Rydberg blockade on a king's graph with vacancies (18 atoms), at detuning Δ = 0.5

18 atoms sit on a square grid of spacing 1 (dots are empty):
  1  2  3  .  4
  5  .  6  .  7
  8  9 10 11 12
  . 13 14 15  .
 16  . 17 18  .
A radius of 1.6 blockades 36 pairs. No such pair may be doubly excited. In units of half the Rabi frequency, H = −Σ σˣᵢ − Δk on the allowed configurations, where k counts excited atoms and Δ = 0.5. Bound the lowest energy E₀.

Bounds, including those on Hψ/ψ, ⟨k⟩ and the cliques' levels, are rounded outwards (lower ones down, upper ones up). Widths come from the printed bounds.

Keeping the blockade only inside the cliques {1,5}, {2,3,6}, {4}, {7,11,12}, {8}, {9,10,13,14}, {15,17,18}, {16} enlarges the space, which can only lower the energy. Each clique is then a superatom whose drive grows as √size, with lowest level −(0.5 + √(0.25 + 4×4))/2 > −2.266, −(0.5 + √(0.25 + 4×3))/2 = −2, −(0.5 + √(0.25 + 4×2))/2 > −1.687 and −(0.5 + √(0.25 + 4×1))/2 > −1.281, so E₀ ≥ −2.266 − 3×2 − 1.687 − 3×1.281 = −13.796.

Off-diagonal elements are ≤ 0, so E₀ ≥ min Hψ/ψ for any ψ > 0 (Barta). The N(k) configurations with k excitations leave at most F(k) atoms free to be excited. Take ψ = 0.77ᵏ. Then Hψ/ψ (last column) is lowest for an excited set that leaves the most free:
k | N | such a set | its free atoms | F | −k/0.77 − 0.5k − 0.77F ≥
0 | 1 | {} | {1…18} | 18 | −13.86
1 | 18 | {4} | {1,2,3,5,6,8…18} | 16 | −14.12
2 | 117 | {4,16} | {1,2,3,5,6,8…12,14,15,17,18} | 14 | −14.38
3 | 357 | {1,3,4} | {8…18} | 11 | −13.87
4 | 552 | {1,3,4,16} | {8…12,14,15,17,18} | 9 | −14.13
5 | 436 | {1,3,4,8,16} | {10,11,12,14,15,17,18} | 7 | −14.39
6 | 170 | {1,3,4,8,12,16} | {10,14,17,18} | 4 | −13.88
7 | 31 | {1,3,4,8,10,12,16} | {17,18} | 2 | −14.14
8 | 2 | {1,3,4,8,10,12,16,17} | {} | 0 | −14.39
So this ψ gives E₀ ≥ −14.39. From above, ψ = 0.75ᵏ weights the rows by N×0.5625ᵏ ≈ 1, 10.1, 37.0, 63.5, 55.3, 24.6, 5.38, 0.552, 0.0200. The unrounded weights give ⟨k⟩ ≥ 3.316, so E₀ ≤ −(0.5 + 2/0.75)⟨k⟩ ≤ −10.50.

Now let ψ be any function of k. Barta gives E₀ ≥ −14.13 if every ratio r(k) = ψ(k+1)/ψ(k) has F(k)r(k) ≤ 14.13 − 0.5k − k/r(k−1). Rounding each down:
  r(0) = 14.13/18 → 0.785
  r(1) = (14.13 − 0.5 − 1/0.785)/16 → 0.7722
  r(2) = (14.13 − 1 − 2/0.7722)/14 → 0.7528
  r(3) = (14.13 − 1.5 − 3/0.7528)/11 → 0.7858
  r(4) = (14.13 − 2 − 4/0.7858)/9 → 0.7821
  r(5) = (14.13 − 2.5 − 5/0.7821)/7 → 0.7481
  r(6) = (14.13 − 3 − 6/0.7481)/4 → 0.7774
  r(7) = (14.13 − 3.5 − 7/0.7774)/2 → 0.8128
and finally 14.13 − 4 − 8/0.8128 ≈ 0.29 ≥ 0. This is a tridiagonal eigenproblem with squared off-diagonals (k+1)F(k) = 18, 32, 42, 44, 45, 42, 28, 16. Rayleigh's upper bound replaces F(k) by its mean (k+1)N(k+1)/N(k), giving 18, 2²×117/18 ≈ 26.0, 3²×357/117 ≈ 27.5, 4²×552/357 ≈ 24.7, 5²×436/552 ≈ 19.7, 6²×170/436 ≈ 14.0, 7²×31/170 ≈ 8.94, 8²×2/31 ≈ 4.13.

Barta's and Rayleigh's bounds, each optimized separately, with parameters counted after symmetry and widths relative to the 7.3238 that driving provably gains below −4:
  ψ(k), from the two tridiagonal eigenvalues (8 parameters): [−14.1267, −10.5615], 49%
  a factor per excited atom (18 parameters, 0.1 s): [−12.6100, −11.2965], 18%
  × a function of k (25 parameters, 0.2 s): [−12.1070, −11.3028], 11%
  × a factor per free atom (38 parameters, 0.4 s): [−11.5030, −11.3218], 2.5%
  × pair factors at distance 2 in the blockade graph (82 parameters, 2 s): [−11.4018, −11.3228], 1.1%
  eigenvector (all 1684 configurations): [−11.3239, −11.3238]

Eigenvectors also give E₀ ≥ −10.356 at Δ = 0.25 and −12.4237 at 0.75. By concavity in Δ, the ground state's ⟨k⟩ lies between 4(11.3238 − 10.356) = 3.8712 and 4(12.4237 − 11.3238) = 4.3996.